Cluster expansion of a lattice gas on the lattice of coupled ladders: how to share the energy among clusters

The infinite lattice of coupled ladders has sites (0,0), (3,0), repeated with periods (0,3) and (7,0), with metric R² = x² + y². Each site has an occupation n = 0 or 1, and H = Σ V nᵢnⱼ + Σ W nᵢnⱼnₖ − Σ μ nᵢ, counting each pair once, with couplings labelled by symmetry class. W₁ acts on every image of the right triangle (0,0), (3,0), (0,3) (2 per site). W₂ acts on every image of the right triangle (−4,0), (0,0), (0,3) (2 per site).

class | R² | example | pairs per site
1 | 9 | (0,0) to (0,3) | 1
1′ | 9 | (0,0) to (3,0) | 1/2
2 | 16 | (−4,0) to (0,0) | 1/2

Bound the ground-state energy per site, E₀, for (V₁, V₁′, V₂, W₁, W₂, μ) = (12, −6, 8, −4, 3, 25), (5, 1, 3, −1, 1, 11) and (4, 2, 4, −2, 1, 9).

With spatial averages θ = ⟨n⟩, P = ⟨nᵢnⱼ⟩ and T = ⟨nᵢnⱼnₖ⟩, the energy per site is E = V₁P₁ + (1/2)V₁′P₁′ + (1/2)V₂P₂ + 2W₁T₁ + 2W₂T₂ − μθ. If a cluster's energy ε averages to E over its symmetry images, then E₀ ≥ min ε. Equal shares divide each coefficient by the number of such terms in the cluster. Optimized shares, from a linear program, move weight between terms that are congruent under the lattice's symmetries. Consistent marginals also allow differences of congruent products that are not in H, which average to zero too. Every bound is checked exactly on all states. The clusters need not be nested, and a site's letter also stands for its value.

sites | cluster | terms in θ, P₁, P₁′, P₂, T₁, T₂ | states up to symmetry
5 | a (0,−3), b (−4,0), c (0,0), d (3,0), e (0,3) | 5, 2, 1, 1, 2, 2 | 24
8 | a (−4,−3), b (0,−3), c (−7,0), d (−4,0), e (0,0), f (3,0), g (−4,3), k (0,3) | 8, 4, 2, 3, 4, 8 | 88
9 | a (−4,−3), b (0,−3), c (3,−3), d (−4,0), e (0,0), f (3,0), g (−4,3), k (0,3), l (3,3) | 9, 6, 3, 3, 8, 8 | 288
12 | a (0,−3), b (3,−3), c (−4,0), d (0,0), e (3,0), f (7,0), g (−4,3), k (0,3), l (3,3), m (7,3), o (0,6), p (3,6) | 12, 8, 4, 4, 12, 12 | 1072

The 5-site cluster can be checked by hand. The table below lists its states up to symmetry, with their sums of the terms in θ, P₁, P₁′, P₂, T₁, T₂, and their energies.
For (12, −6, 8, −4, 3, 25), equal shares for (θ, P₁, P₁′, P₂, T₁, T₂) are (−5, 6, −3, 4, −4, 3), which gives ε₁ ≥ −20. Adding (a + e) + 5d − 4c − 3b, which averages to 0, gives ε₁′ ≥ −16.
For (5, 1, 3, −1, 1, 11), equal shares are (−11/5, 5/2, 1/2, 3/2, −1, 1), which gives ε₂ ≥ −44/5. Adding (8/15)(a + e) + (17/10)d − (47/15)c + (11/30)b, which averages to 0, gives ε₂′ ≥ −17/3.
For (4, 2, 4, −2, 1, 9), equal shares are (−9/5, 2, 1, 2, −2, 1), which gives ε₃ ≥ −36/5. Adding (13/10)(a + e) + (4/5)d − (11/5)c − (6/5)b, which averages to 0, gives ε₃′ ≥ −5.

abcde | sums of its terms | ε₁ | ε₁′ | 10ε₂ | 6ε₂′ | 5ε₃ | 2ε₃′
00000 | 0, 0, 0, 0, 0, 0 | 0 | 0 | 0 | 0 | 0 | 0
00001 | 1, 0, 0, 0, 0, 0 | −5 | −4 | −22 | −10 | −9 | −1
00010 | 1, 0, 0, 0, 0, 0 | −5 | 0 | −22 | −3 | −9 | −2
00011 | 2, 0, 0, 0, 0, 0 | −10 | −4 | −44 | −13 | −18 | −3
00100 | 1, 0, 0, 0, 0, 0 | −5 | −9 | −22 | −32 | −9 | −8
00101 | 2, 1, 0, 0, 0, 0 | −4 | −7 | −19 | −27 | −8 | −5
00110 | 2, 0, 1, 0, 0, 0 | −13 | −12 | −39 | −32 | −13 | −8
00111 | 3, 1, 1, 0, 1, 0 | −16 | −14 | −46 | −33 | −22 | −9
01000 | 1, 0, 0, 0, 0, 0 | −5 | −8 | −22 | −11 | −9 | −6
01001 | 2, 0, 0, 0, 0, 0 | −10 | −12 | −44 | −21 | −18 | −7
01010 | 2, 0, 0, 0, 0, 0 | −10 | −8 | −44 | −14 | −18 | −8
01011 | 3, 0, 0, 0, 0, 0 | −15 | −12 | −66 | −24 | −27 | −9
01100 | 2, 0, 0, 1, 0, 0 | −6 | −13 | −29 | −34 | −8 | −10
01101 | 3, 1, 0, 1, 0, 1 | −2 | −8 | −16 | −23 | −2 | −5
01110 | 3, 0, 1, 1, 0, 0 | −14 | −16 | −46 | −34 | −12 | −10
01111 | 4, 1, 1, 1, 1, 1 | −14 | −15 | −43 | −29 | −16 | −9
10001 | 2, 0, 0, 0, 0, 0 | −10 | −8 | −44 | −20 | −18 | −2
10011 | 3, 0, 0, 0, 0, 0 | −15 | −8 | −66 | −23 | −27 | −4
10101 | 3, 2, 0, 0, 0, 0 | −3 | −5 | −16 | −22 | −7 | −2
10111 | 4, 2, 1, 0, 2, 0 | −19 | −16 | −53 | −34 | −31 | −10
11001 | 3, 0, 0, 0, 0, 0 | −15 | −16 | −66 | −31 | −27 | −8
11011 | 4, 0, 0, 0, 0, 0 | −20 | −16 | −88 | −34 | −36 | −10
11101 | 4, 2, 0, 1, 0, 2 | 2 | −3 | −3 | −12 | 4 | 0
11111 | 5, 2, 1, 1, 2, 2 | −14 | −14 | −40 | −24 | −20 | −8

For (12, −6, 8, −4, 3, 25), take vacancies only where 2x + 7y ≡ 0, 6 mod 28 (8-site cell). Its moments (θ, P₁, P₁′, P₂, T₁, T₂) are (3/4, 1/2, 3/4, 1/2, 1/2, 1/4), so E₀ ≤ −31/2. The table gives a lowest state of each cluster under equal shares, and its lower bounds. Gaps, in brackets, are relative to the ordering energy (a uniformly random configuration’s energy minus this one’s), −19/2 + 31/2 = 6. Consistent marginals gain nothing over optimized shares on these clusters.

sites | lowest state | equal | optimized
5 | 11011 | −20 (75%) | −16 (8.3%)
8 | 11101111 | −413/24 (28%) | −31/2
9 | 111011111 | −379/18 (93%) | −31/2
12 | 110110111111 | −113/6 (56%) | −31/2

So E₀ = −31/2. On 5 sites equal shares pick 11011, which, averaged over the cluster's symmetries, gives ⟨c⟩ = 0 but ⟨a⟩ = 1, although these are congruent.

For (5, 1, 3, −1, 1, 11), take particles only where 2x + 7y ≡ 0, 13 mod 14 (4-site cell). Its moments are (1/2, 0, 0, 0, 0, 0), so E₀ ≤ −11/2. Gaps, in brackets, are relative to the ordering energy, −15/4 + 11/2 = 7/4. Consistent marginals gain nothing over optimized shares on these clusters.

sites | lowest state | equal | optimized
5 | 11011 | −44/5 (189%) | −17/3 (9.5%)
8 | 11100111 | −29/4 (100%) | −11/2
9 | 111011111 | −58/9 (54%) | −11/2
12 | 110110100111 | −51/8 (50%) | −11/2

So E₀ = −11/2.

For (4, 2, 4, −2, 1, 9), take vacancies only at (0,0), (3,3), with periods (0,6), (14,0) (8-site cell). Its moments are (3/4, 1/2, 1/2, 1/2, 1/2, 1/4), so E₀ ≤ −19/4. Gaps, in brackets, are relative to the ordering energy, −3 + 19/4 = 7/4. Consistent marginals gain nothing over optimized shares on these clusters.

sites | lowest state | equal | optimized
5 | 11011 | −36/5 (140%) | −5 (14%)
8 | 11101111 | −133/24 (45%) | −19/4
9 | 111011111 | −13/2 (100%) | −19/4
12 | 110110011011 | −6 (71%) | −19/4

So E₀ = −19/4.

The linear programs for the two largest clusters took 0.1 s on 9 sites and 0.4 s on 12 sites.